Delsarte–Yudin bounds for 70 particles on the sphere S² with the Gaussian core exp(−10r²)

N = 70 classical particles lie on the unit sphere in ℝ³, and r is the chord between two. The energy E sums exp(−10r²) over all 2415 pairs, and E₀ is its minimum.

Bounds are rounded outwards (lower ones down, upper ones up). Gaps come from the printed bounds, and shares of the gap are rounded so that they add up.

With t = x·y = 1 − r²/2, a pair has f(t) = exp(20t − 20). The zonal polynomials of S² are P₁ = t, P₂ = (3t² − 1)/2, P₃ = (5t³ − 3t)/2, P₄ = (35t⁴ − 30t² + 3)/8, P₅ = (63t⁵ − 70t³ + 15t)/8, P₆ = (231t⁶ − 315t⁴ + 105t² − 5)/16, P₇ = (429t⁷ − 693t⁵ + 315t³ − 35t)/16, … By the addition theorem, each structure factor S_k = 1 + (1/35) Σ_pairs P_k(t) is a sum of squares. For h = Σ c_k P_k,
E = 2450 c₀ − 35 h(1) + Σ_pairs (f − h) + 35 Σ_(k≥1) c_k S_k,
so E₀ ≥ 2450 c₀ − 35 h(1) if h ≤ f and c₁, c₂, … ≥ 0.

Where should h touch f? The uniform moments are ⟨t^j⟩ = 0, 1/3, 0, 1/5, 0, 1/7, 0, 1/9, 0, … If S₁ to S_m vanished, a particle's 69 partners would have Σ t^j = 70⟨t^j⟩ − 1 = −1, 67/3, −1, 13, −1, 9, −1, 61/9, −1, … up to j = m. Rule m, the Gauss or Radau quadrature for these sums, puts w partners at each root t of a polynomial. As f's derivatives are nonnegative, its Hermite interpolant there is an h ≤ f. Each has c_k ≥ 0, and proves E₀ ≥ 35 Σ w f. The last column is the rule's own 1 + Σ w P_(m+1)(t), which no real configuration can make negative. The table skips some m, and its entries are calculated from the unrounded t and w.
m | polynomial | t (w) | f(t) | lower bound | S_(m+1)
1 | 69t + 1 | −0.014 (69) | 1.543×10⁻⁹ | 3×10⁻⁶ | −33
2 | (t + 1)(51t − 16) | −1 (17.24), 0.314 (51.76) | 4.2×10⁻¹⁸, 1.094×10⁻⁶ | 0.001 | −37
3 | 99t² + 3t − 32 | −0.584 (34.46), 0.554 (34.54) | 1.748×10⁻¹⁴, 0.0001326 | 0.1 | −25
4 | (t + 1)(80t² − 29t − 16) | −1 (7.65), −0.301 (35.3), 0.664 (26.05) | 4.2×10⁻¹⁸, 4.978×10⁻¹², 0.001202 | 1.0 | −27
6 | (t + 1)(203t³ − 75t² − 87t + 15) | −1 (4.3), −0.583 (22.6), 0.160 (26.7), 0.793 (15.4) | 4.2×10⁻¹⁸, 1.779×10⁻¹⁴, 5.048×10⁻⁸, 0.01579 | 8.5 | −21
7 | 189t⁴ + 14t³ − 156t² − 6t + 15 | −0.864 (11.93), −0.353 (22.38), 0.314 (22.41), 0.829 (12.27) | 6.5×10⁻¹⁷, 1.771×10⁻¹², 1.102×10⁻⁶, 0.03252 | 13.9 | −17
10 | (t + 1)(66t⁵ − 21t⁴ − 60t³ + 14t² + 10t − 1) | −1 (1.89), −0.809 (10.87), −0.408 (16.51), 0.093 (17.76), 0.562 (14.35), 0.880 (7.62) | 4.2×10⁻¹⁸, 2.0×10⁻¹⁶, 5.874×10⁻¹³, 1.320×10⁻⁸, 0.0001561, 0.09122 | 24.41 | −13
13 | 1287t⁷ + 429t⁶ − 1881t⁵ − 495t⁴ + 765t³ + 135t² − 75t − 5 | −0.953 (4.22), −0.759 (9.14), −0.445 (12.54), −0.062 (13.88), 0.327 (13), 0.662 (10.19), 0.896 (6.03) | 1.1×10⁻¹⁷, 5.3×10⁻¹⁶, 2.816×10⁻¹³, 5.937×10⁻¹⁰, 1.425×10⁻⁶, 0.001165, 0.1256 | 26.914 | −4.5
14 | degree 8 | −1 (0.94), −0.903 (5.61), …, 0.350 (12.28), 0.669 (9.81), 0.897 (5.94) | 4.2×10⁻¹⁸, 2.9×10⁻¹⁷, …, 2.256×10⁻⁶, 0.001339, 0.1275 | 26.983 | 2.3
At m = 15, the rule has a root outside (−1, 1). Rule 14 has S₁₆ = 17, S₁₇ = −2.8, S₁₈ = −4.5, S₁₉ = 0.62, S₂₀ = −0.13.

For an explicit h of degree 6, round the nodes to −1, −0.6, −0.6, 0.2, 0.2, 0.8, 0.8 (doubled where h is tangent). Calculated unrounded and shown to 4 decimals (or to one digit where that would give 0), f's divided differences are
order 0: 4×10⁻¹⁸, 1×10⁻¹⁴, 1×10⁻¹⁴, 1×10⁻⁷, 1×10⁻⁷, 0.0183, 0.0183
order 1: 3×10⁻¹⁴, 3×10⁻¹³, 1×10⁻⁷, 2×10⁻⁶, 0.0305, 0.3663
order 2: 6×10⁻¹³, 2×10⁻⁷, 3×10⁻⁶, 0.0509, 0.5596
order 3: 1×10⁻⁷, 3×10⁻⁶, 0.0363, 0.848
order 4: 2×10⁻⁶, 0.026, 0.5797
order 5: 0.0144, 0.3956
order 6: 0.2117
h = 4×10⁻¹⁸ + (3×10⁻¹⁴)(t + 1) + (6×10⁻¹³)(t + 1)(t + 0.6) + (1×10⁻⁷)(t + 1)(t + 0.6)² + (2×10⁻⁶)(t + 1)(t + 0.6)²(t − 0.2) + 0.0144(t + 1)(t + 0.6)²(t − 0.2)² + 0.2117(t + 1)(t + 0.6)²(t − 0.2)²(t − 0.8)
= −0.0022 + 0.0157t + 0.01t² − 0.1488t³ − 0.1265t⁴ + 0.2262t⁵ + 0.2117t⁶
= 0.0061 + 0.0233 P₁ + 0.0352 P₂ + 0.041 P₃ + 0.0371 P₄ + 0.0287 P₅ + 0.0147 P₆.
Here f − h = (t + 1)(t + 0.6)²(t − 0.2)²(t − 0.8)² f⁽⁷⁾(ξ)/5040 ≥ 0, h(1) = 0.186 and E₀ ≥ 8.

Rule 14 violates S₁₇ ≥ 0. Linear programs go further, with h ≤ f proved in interval arithmetic.
degree | k > 14 held at S_k ≈ 0 | nearest shells t (w) with w ≥ 0.01, uncertified | lower bound | next S_k ≤ −0.002 (k ≤ 38) | seconds
17 | 17 | 0.351 (12.23), 0.669 (9.79), 0.897 (5.94) | 26.984 | S₁₈ = −7.3 | 0.1
18 | 17, 18 | 0.357 (11.93), 0.671 (9.71), 0.897 (5.93) | 26.992 | S₁₉ = −6.9 | 0.1
19 | 17, 18, 19 | 0.369 (11.2), 0.672 (9.58), 0.897 (5.91) | 27.001 | S₂₀ = −8.1 | 0.1
20 | 17, 18, 19, 20 | 0.397 (8.87), 0.675 (9.35), 0.897 (5.89) | 27.012 | S₂₁ = −7.8 | 0.1
38 | 17, 18, 19, 20, 21, 22, 23, 24, 25, 26, 29, 33, 34, 35, 36, 37, 38 | 0.614 (5.36), 0.707 (5.23), 0.898 (5.78) | 27.045 | – | 0.3

The best of 1000 numerical descents has, numerically, the point group S4, 18 kinds of site and the Delaunay coordinations 5 (×12), 6 (×58), with t from −1 to 0.914. Its verified energy gives 27.045 ≤ E₀ ≤ 27.185. Relative to the upper bound, the gap is 100% at degree 1, 100% at 2, 100% at 3, 96% at 4, 69% at 6, 49% at 7, 10% at 10, 1.0% at 13, 0.74% at 14, 0.74% at 17, 0.71% at 18, 0.68% at 19, 0.64% at 20 and 0.51% at 38.

Of the remaining gap of 0.140, Σ (f − h) supplies 27.0% (all shares are uncertified, and from unrounded values). Here the trial's pairs are assigned to the relaxed optimum's nearest shell in t, for the first 7 of 16:
r | partners, relaxed | partners, trial | share of gap
0.451 | 5.78 | 5.83 | 23.7%
0.765 | 5.23 | 4.91 | 2.6%
0.878 | 5.36 | 5.89 | 0.4%
1.129 | 8.86 | 8.57 | 0.2%
1.252 | 4.32 | 3.43 | under 0.1%
1.346 | 1.16 | 3.31 | under 0.1%
1.446 | 9.20 | 6.8 | under 0.1%
The S_k supply 73.0%, with 29.9% from those that the next table leaves out. Forbidding P_k at degree 38 adds the last column to the relative gap. A 0 means zero within the solvers' tolerance.
k | c_k | relaxed S_k | trial S_k | share of gap | loss
1 | 0.0669 | 0 | 0 | 0% | 99%
2 | 0.100 | 0 | 3.2×10⁻⁵ | 0.1% | 99%
11 | 0.0131 | 0 | 0.038 | 12.5% | 7.8%
12 | 0.00631 | 0 | 0.039 | 6.3% | 3.5%
13 | 0.00246 | 0 | 0.036 | 2.2% | 1.2%
14 | 0.000615 | 0 | 1.1 | 17.0% | 0.075%
15 | 0 | 7.4 | 7.2 | 0% | 0
16 | 0 | 5.8 | 3.0 | 0% | 0
17 | 0.000221 | 0 | 0.90 | 5.0% | 0.092%

No slack term can exceed the gap, so a ground state has S₁ ≤ 0.140/(35c₁) ≤ 0.060, or |Σx| ≤ 2.1.